A moment hierarchy for spins 3/2 on an icosahedron

All 12 sites have spin s = 3/2. H = Σ J Sᵢ·Sⱼ over 30 bonds:
J = 1 on the path 1–2–…–12, 1–3, 1–6, 1–10, 1–12, 2–4, 2–9, 2–10, 3–5, 3–6, 4–8, 4–9, 5–7, 5–8, 6–12, 7–11, 7–12, 8–11, 9–11, 10–12
It has 1.7×10⁷ states and 120 site symmetries. Enclose its ground-state energy E₀.

Bounds are rounded outwards (lower ones down, upper ones up), and μ is rounded up. Gaps and percentages come from the printed bounds.

Luttinger–Tisza. The matrix J has det(x − J) = (x + 1)⁵(x − 5)(x² − 5)³. Its lowest eigenvalue is about −2.2361 (3-fold), so J + μ ⪰ 0 for μ = 2.237. Then H + ½Σ μSᵢ² is a sum of squares, and E₀ ≥ −½Σ μ s(s+1) = −½(12×2.237×3.75) ≥ −50.333. With s² instead, unentangled states have ⟨H⟩ ≥ −30.200.

Or split H into solvable pieces and their symmetry images, and add up the minima. S(A) sums the spins on the sites A:
  0.25 S(1,2,3)² ≥ 0.25×(1/2)×(3/2) = 0.1875 [20 images]
Pairs in several pieces get their full J: 2×0.5 = 1 on 1–2 (and pairs equivalent by symmetry). Subtract the squares' s(s+1) terms, 15×3.75 = 56.25. So E₀ ≥ 20×0.1875 − 56.25 = −52.5.

From above, couple spins of sizes a and b to c (a ⊗ b → c), step by step. In a coupled state Sᵢ acts as gᵢS(A) (projection theorem), with g = 1 at first. Joining A to B adds the energy K times the product S(A)·S(B), where K = Σ J gᵢgⱼ over the bonds between them:
  Align S(1,9) to 3: g = 1/2.
  Align S(4,6) to 3: g = 1/2.
  Align S(8,12) to 3: g = 1/2.
  S(1,9) with S₁₀, 3 ⊗ 3/2 → 3/2: product (3.75 − 12 − 3.75)/2 = −6, K = 2×1×(1/2) = 1, energy −6; g scales by (12 − 6)/3.75 = 8/5 and −3/5.
  S(8,12) with S₁₁, 3 ⊗ 3/2 → 3/2: product (3.75 − 12 − 3.75)/2 = −6, K = 2×1×(1/2) = 1, energy −6; g scales by (12 − 6)/3.75 = 8/5 and −3/5.
  S(1,9,10) with S₃, 3/2 ⊗ 3/2 → 3: product (12 − 3.75 − 3.75)/2 = 2.25, K = 1×(4/5) = 0.8, energy 1.8; g scales by 1/2 and 1/2.
  S₅ with S(8,11,12), 3/2 ⊗ 3/2 → 3: product (12 − 3.75 − 3.75)/2 = 2.25, K = 1×(4/5) = 0.8, energy 1.8; g scales by 1/2 and 1/2.
  S(1,3,9,10) with S₂, 3 ⊗ 3/2 → 3/2: product (3.75 − 12 − 3.75)/2 = −6, K = 2×1×(2/5) + 1×(1/2) + 1×(−3/10) = 1, energy −6; g scales by (12 − 6)/3.75 = 8/5 and −3/5.
  S(5,8,11,12) with S₇, 3 ⊗ 3/2 → 3/2: product (3.75 − 12 − 3.75)/2 = −6, K = 1×(1/2) + 2×1×(2/5) + 1×(−3/10) = 1, energy −6; g scales by (12 − 6)/3.75 = 8/5 and −3/5.
  S(1,2,3,9,10) with S(4,6), 3/2 ⊗ 3 → 3/2: product (3.75 − 3.75 − 12)/2 = −6, K = 2×1×(1/2)×(16/25) + 1×(−3/5)×(1/2) + 2×1×(1/2)×(4/5) = 1.14, energy −6.84; g scales by (3.75 − 6)/3.75 = −3/5 and 8/5.
  S(1,2,3,4,6,9,10) with S(5,7,8,11,12), 3/2 ⊗ 3/2 → 0: product (0 − 3.75 − 3.75)/2 = −3.75, K = 3684/3125, energy −4.4208.
So E₀ ≤ −4×6 + 2×1.8 − 6.84 − 4.4208 = −31.6608, with S = 0.

Matrix-product states of spin 0 keeping 10, 30, 100 and 300 multiplets (5 s) certify E₀ ≤ −34.723, −37.111, −37.707 and −37.740. From below, minimize ⟨H⟩ over moments that obey ⟨O†O⟩ ≥ 0 for O in a growing span of operators, and two commutator conditions that any ground state meets. Quadratics are Sᵢ·Sⱼ, Sᵢ×Sⱼ and the symmetric traceless tensors SᵢᵃSⱼᵇ (also with i = j). Gaps are relative to the best trial energy, −37.740:
  the identity and the 12 spins, which is Luttinger–Tisza with the best μ (3 moments, <0.1 s): E₀ ≥ −50.312, gap 33%
  + quadratics on the 30 bonds (27 moments, <0.1 s): E₀ ≥ −40.132, gap 6.3%
  + quadratics on 60 pairs within distance 2 (39 moments, <0.1 s): E₀ ≥ −39.656, gap 5.1%
  + quadratics on all 66 pairs (39 moments, <0.1 s): E₀ ≥ −39.654, gap 5.1%
  + ⟨[H, Sᵢ·Sⱼ×Sₖ]⟩ = 0 (39 moments, <0.1 s): E₀ ≥ −39.649, gap 5.1%
  + ⟨[O†, [H, O]]⟩ ≥ 0 (39 moments, 0.2 s): E₀ ≥ −39.334, gap 4.2%
  + Sᵢ(Sⱼ·Sₖ) and Sᵢ·Sⱼ×Sₖ on connected sites (320 moments, 0.9 s): E₀ ≥ −38.599, gap 2.3%
So −3.2166 ≤ E₀/12 ≤ −3.1450. Entanglement gains at least −30.2 + 37.74 = 7.54, and the enclosure's width, 0.859, is 11% of that.

The quadratics gain 10.658 in reaching −39.654. That bound falls to −40.938 (12% of the gain lost) without Sᵢ·Sⱼ, falls to −47.174 (71% of the gain lost) without Sᵢ×Sⱼ and barely changes without the tensors.

Uncertified mean ⟨Sᵢ·Sⱼ⟩ in the last relaxation (trial state in brackets):
  distance 1: −1.29 (−1.26) on 30 pairs like 1–2
  distance 2: 0.96 (0.91) on 30 pairs like 1–4
  distance 3: −2.11 (−1.99) on 6 pairs like 1–8
The pieces' gap of 39% arises as the trial state's unrounded correlations give 0.25 S(1,2,3)² ≈ 0.93 against 0.1875.

With ⟨H⟩ at most the trial energy, quadratics and commutators certify that in any ground state ⟨Sᵢ·Sⱼ⟩, averaged over the 30 pairs like 1–4, is in [0.81, 1.06], out of [−3.75, 2.25]. Likewise S(S+1) ≤ 5.4, so the total spin is at most 1.